Local energies for two electrons on a square pyramid

The bonds ⟨ij⟩ are 1–2, 1–4, 1–5, 2–3, 2–5, 3–4, 3–5, 4–5. An up and a down electron hop with amplitude −t, and have energy U on the same site and V on bonded sites. Enclose the lowest eigenvalue E₀ for
  (a) t = 1; U = 4; V = 1
  (b) t = 1; U = 2; V = 1
  (c) t = 2; U = 6; V = −1

Bounds are rounded outwards (lower ones down, upper ones up). Percentages come from the rounded numbers as printed.

(a) Let ψ depend on the particles' sites, in the order named. No off-diagonal element is positive, so by Perron–Frobenius some ground state is nonnegative and has every symmetry. Up to the site permutations (1 2 3 4) and (1 3), and exchanging the electrons, the amplitudes (with their weights) are ψ₁ on [1,1] (4), ψ₂ on [1,2] (8), ψ₃ on [1,3] (4), ψ₄ on [1,5] (8), ψ₅ on [5,5] (1). The weight w counts the configurations that share an amplitude. H is symmetric for the squared norm Σ wψ², and ⟨H⟩ = Σ wψ(Hψ)/Σ wψ². On the amplitudes, H acts as
  (Hψ)₁ = 4ψ₁ − 4ψ₂ − 2ψ₄
  (Hψ)₂ = −2ψ₁ + ψ₂ − 2ψ₃ − 2ψ₄
  (Hψ)₃ = −4ψ₂ − 2ψ₄
  (Hψ)₄ = −ψ₁ − 2ψ₂ − ψ₃ − ψ₄ − ψ₅
  (Hψ)₅ = −8ψ₄ + 4ψ₅
The row sums are −2, −5, −6, −6, −4, so E₀ ≥ −6 (Gershgorin).

For any positive ψ, the lowest level is a weighted average of the entry-by-entry ratios Hψ/ψ, as the overlap of ψ with that nonnegative ground state shows. So the least ratio is a lower bound (Barta), while ⟨H⟩ is an upper bound. ψ = (4, 5, 6, 6, 6) gives Hψ = (−16, −27, −32, −32, −24), with ratios of about −4, −5.4, −5.33, −5.33, −4. The least gives E₀ ≥ −27/5 = −5.4, and ⟨H⟩ = (−256 − 1080 − 768 − 1536 − 144)/(64 + 200 + 144 + 288 + 36) = −946/183 ≤ −5.1693.

ψ = (9, 13, 16, 15, 13) gives Hψ = (−46, −67, −82, −79, −68), with ratios of about −5.11, −5.15, −5.125, −5.27, −5.23. The least gives E₀ ≥ −79/15 ≥ −5.2667, and ⟨H⟩ = (−1656 − 6968 − 5248 − 9480 − 884)/(324 + 1352 + 1024 + 1800 + 169) ≤ −5.1908.

ψ = (34, 49, 60, 58, 51) gives Hψ = (−176, −255, −312, −301, −260), with ratios of about −5.18, −5.20, −5.2, −5.19, −5.10. The least gives E₀ ≥ −255/49 ≥ −5.2041, and ⟨H⟩ = (−23936 − 99960 − 74880 − 139664 − 13260)/(4624 + 19208 + 14400 + 26912 + 2601) ≤ −5.1915.

Hence −5.2041 ≤ E₀ ≤ −5.1915, a gap of 0.24% of the trial energy's depth below the best unsymmetrized configuration (at 0). Numerically (uncertified) E₀ ≈ −5.1916, so the lower bound has over 99% of the slack.

(b) Now
  (Hψ)₁ = 2ψ₁ − 4ψ₂ − 2ψ₄
  (Hψ)₂ = −2ψ₁ + ψ₂ − 2ψ₃ − 2ψ₄
  (Hψ)₃ = −4ψ₂ − 2ψ₄
  (Hψ)₄ = −ψ₁ − 2ψ₂ − ψ₃ − ψ₄ − ψ₅
  (Hψ)₅ = −8ψ₄ + 2ψ₅
The row sums are −4, −5, −6, −6, −6, so E₀ ≥ −6.

ψ = (11, 13, 15, 15, 16) gives Hψ = (−60, −69, −82, −83, −88), with ratios of about −5.45, −5.31, −5.47, −5.53, −5.5. The least gives E₀ ≥ −83/15 ≥ −5.5334, and ⟨H⟩ = (−2640 − 7176 − 4920 − 9960 − 1408)/(484 + 1352 + 900 + 1800 + 256) = −3263/599 ≤ −5.4474.

ψ = (49, 57, 67, 68, 73) gives Hψ = (−266, −311, −364, −371, −398), with ratios of about −5.43, −5.46, −5.43, −5.46, −5.45. The least gives E₀ ≥ −311/57 ≥ −5.4562, and ⟨H⟩ = (−52136 − 141816 − 97552 − 201824 − 29054)/(9604 + 25992 + 17956 + 36992 + 5329) ≤ −5.4486.

Hence −5.4562 ≤ E₀ ≤ −5.4486, a gap of 0.14% of the trial energy's depth below the best unsymmetrized configuration (at 0). Numerically E₀ ≈ −5.44870, so the lower bound has 99% of the slack.

(c) Now
  (Hψ)₁ = 6ψ₁ − 8ψ₂ − 4ψ₄
  (Hψ)₂ = −4ψ₁ − ψ₂ − 4ψ₃ − 4ψ₄
  (Hψ)₃ = −8ψ₂ − 4ψ₄
  (Hψ)₄ = −2ψ₁ − 4ψ₂ − 2ψ₃ − 5ψ₄ − 2ψ₅
  (Hψ)₅ = −16ψ₄ + 6ψ₅
The row sums are −6, −13, −12, −15, −10, so E₀ ≥ −15.

ψ = (3, 4, 4, 5, 5) gives Hψ = (−34, −52, −52, −65, −50), with ratios of about −11.33, −13, −13, −13, −10. The least gives E₀ ≥ −13, and ⟨H⟩ = (−408 − 1664 − 832 − 2600 − 250)/(36 + 128 + 64 + 200 + 25) = −1918/151 ≤ −12.7019.

ψ = (45, 65, 66, 80, 69) gives Hψ = (−570, −829, −840, −1020, −866), with ratios of about −12.67, −12.75, −12.73, −12.75, −12.55. The least gives E₀ ≥ −829/65 ≥ −12.7539, and ⟨H⟩ = (−102600 − 431080 − 221760 − 652800 − 59754)/(8100 + 33800 + 17424 + 51200 + 4761) ≤ −12.7336.

Hence −12.7539 ≤ E₀ ≤ −12.7336, a gap of 0.17% of the trial energy's depth below the best unsymmetrized configuration (at −1). Numerically E₀ ≈ −12.7337, so the lower bound has over 99% of the slack.